Weighted clusters for the spin-1 bilinear-biquadratic model on the J₁–J₂ square lattice, J = (−1, −0.5), b = 1.5

Spins 1 sit on the infinite J₁–J₂ square lattice. Its 2D cell has one site (A), and A(1,0) is A shifted by (1,0) cells. Each cell's four bonds form two symmetry classes:
class 1, J₁ = −1: A–A(1,0), A–A(0,1) (first neighbours, making a connected net)
class 2, J₂ = −0.5: A–A(1,1), A–A(1,−1) (second neighbours, making separate nets)
H = Σ J [Sᵢ·Sⱼ + b (Sᵢ·Sⱼ)²] counts each bond once, with b = 1.5 and ħ = 1. Bound the ground-state energy per site, e.

Bounds are rounded outwards (lower ones down, upper ones up), and a tiny safety margin can shift even round values. Gaps and percentages come from the printed numbers.

Let c₁, c₂ be the means of ⟨S·S⟩ over each class and q₁, q₂ those of ⟨(S·S)²⟩ over each class. Then e = −2c₁ − c₂ − 3q₁ − 1.5 q₂. One bond has S·S = −2, −1, 1 at total spin 0, 1, 2, with levels −4, −0.5, −2.5 in class 1; −2, −0.25, −1.25 in class 2. Term by term, e ≥ −2 × 4 − 2 × 2 = −12.0000.

Any state bounds e from above. These repeat a unit along the given cell vectors, perhaps with commuting or disjoint gates on top, so that interval arithmetic can evaluate them on the infinite lattice.
optimized unit | repeated by | e ≤
one unentangled spin | (1,0) (0,1) | −9 + 10⁻⁶
one 9-site cluster | (3,0) (0,3) | −9.0718
one 9-site cluster joined by three 3-site gates | (3,0) (1,3) | −9.1033

For Anderson's cluster bound, spread one cell's total couplings, −2 for c₁, −1 for c₂, −3 for q₁ and −1.5 for q₂, over the matching terms in a cluster, to make an operator W. Averaged over its symmetry copies, ⟨W⟩ = e in the ground state, so e ≥ λ for its lowest eigenvalue λ. The weights can be tuned, and other terms added with weights that cancel over equivalent places, since neither changes that average. These are six of 38 clusters tried with tuned weights, each the best trade-off of bound and simplicity in its size range, except V, picked as a weaker contrast:
I, a triangle: A, A(1,0), A(0,−1)
II, A with four of its eight neighbours: A, A(1,0), A(−1,0), A(0,1), A(0,−1)
III, a tetrahedron with three of its twelve neighbours: A, A(1,0), A(0,−1), A(1,−1), A(−1,−2), A(−1,−1), A(0,−2)
IV, a class-1 bond with six of its ten neighbours: A, A(1,0), A(−1,0), A(2,0), A(0,1), A(0,−1), A(1,1), A(1,−1)
V, a class-2 square with four of its 17 neighbours: A, A(1,1), A(2,0), A(1,−1), A(−1,0), A(3,0), A(1,2), A(1,−2)
VI, A with its eight neighbours: A, A(1,0), A(−1,0), A(0,1), A(0,−1), A(1,1), A(1,−1), A(−1,1), A(−1,−1)

The table has certified lower bounds on e, with the number of free weights in brackets. The gap is from a row's best bound to the best trial state's energy, relative to 3.1033, that state's depth below the infinite-temperature energy −6.
cluster | sites | bonds by class | equal weights | tuned weights | added pair terms | added four-site terms | gap | seconds
I | 3 | 2+1 | −10.0001 | none free | none free | not run | 29% | <0.1
II | 5 | 4+4 | −9.6348 | none free | none free | none free | 17% | <0.1
III | 7 | 8+6 | −9.5078 | −9.4444 (6) | none free | −9.4444 (8) | 11% | 0.5
IV | 8 | 9+8 | −9.4986 | −9.4440 (8) | −9.4439 (12) | −9.4439 (31) | 11% | 1
V | 8 | 4+4 | −10.2277 | none free | none free | none free | 36% | <0.1
VI | 9 | 12+8 | −9.4043 | −9.3563 (4) | −9.3552 (6) | not run | 8.1% | 1
On VI, tuned weights close 16% of the gap from −9.4043 and added pair terms 0.37%. The 7 sites of III beat the 8 of V by 0.7833.

Number the sites of VI from 1 to 9. Each row's terms share its weight evenly.
for | terms | equal weight | mean in a ground state of that W | tuned weight
c₁ | 1–2, 1–3, 1–4, 1–5 | −2/3 | −0.234 | −2.3
c₁ | 2–6, 2–7, 3–8, 3–9, 4–6, 4–8, 5–7, 5–9 | −4/3 | −0.411 | 0.3
c₂ | 1–6, 1–7, 1–8, 1–9 | −0.5 | −0.231 | −1.77
c₂ | 2–4, 2–5, 3–4, 3–5 | −0.5 | −0.227 | 0.77
q₁ | 1–2, 1–3, 1–4, 1–5 | −1 | 2.222 | −3.16
q₁ | 2–6, 2–7, 3–8, 3–9, 4–6, 4–8, 5–7, 5–9 | −2 | 2.399 | 0.16
q₂ | 1–6, 1–7, 1–8, 1–9 | −0.75 | 2.217 | −2.27
q₂ | 2–4, 2–5, 3–4, 3–5 | −0.75 | 2.204 | 0.77
Equal weights let q₁ be 2.222 on 1–2 but 2.399 on the equivalent 2–6. Tuning gives these two terms the weights −0.79 and 0.020, and both means become 2.278 in a mixture of the tuned W's lowest states. For total Sᶻ = 0, 1, 2, 3, 4, W's lowest levels are −9.3565, −9.3565, −9.2924, −9.1974, −9.0472, and no other sector goes below the least of them. With these rounded weights, interval Cholesky factorization proves W ≥ −9.3565, so e ≥ −9.3565. The table's −9.3563 comes from a separate certificate, with the weights tuned to seven decimals.

The best lower bound is the table's entry for VI with added pair terms, whose certificate isn't printed. So −9.3552 ≤ e ≤ −9.1033, which is 0.1033 to 0.3552 below the unentangled state's −9. Diagonalizing 12 sites with periods (3,0) (0,4) gives an uncertified −9.3085.
uncertified mean | optimum of cluster VI | best trial state | difference × coefficient in e
c₁ | −0.2790 | −0.1608 | −0.2364
c₂ | −0.1945 | −0.0497 | −0.1448
q₁ | 2.2745 | 2.1435 | 0.3930
q₂ | 2.1894 | 2.0295 | 0.2399
The last column adds up to 0.2517, which differs from cluster VI's gap of 0.2519 owing to rounding.

Retuning cluster IV, without added terms, at other values of b gives these bounds, beside its uncertified means:
b | e ≥ | c₁ | c₂ | q₁ | q₂
0 | −3.0001 | 1.00 | 1.00 | 1.00 | 1.00
0.5 | −4.5001 | 1.00 | 1.00 | 1.00 | 1.00
1 | −6.0001 | 0.21 | 0.21 | 1.79 | 1.79
2 | −12.9027 | −0.32 | −0.32 | 2.31 | 2.31
2.5 | −16.3669 | −0.32 | −0.32 | 2.31 | 2.31
3.5 | −23.3028 | −0.33 | −0.33 | 2.31 | 2.31
Used as a trial state at another b, the original ground state has energy e + (−2q₁ − q₂)(b − 1.5), which can't be below that row's bound. Since e ≤ −9.1033, b = 3.5 gives 2q₁ + q₂ ≤ (−23.3028 + 9.1033)/(−2) ≤ 7.100 and b = 1 gives 2q₁ + q₂ ≥ (−6.0001 + 9.1033)/0.5 ≥ 6.206.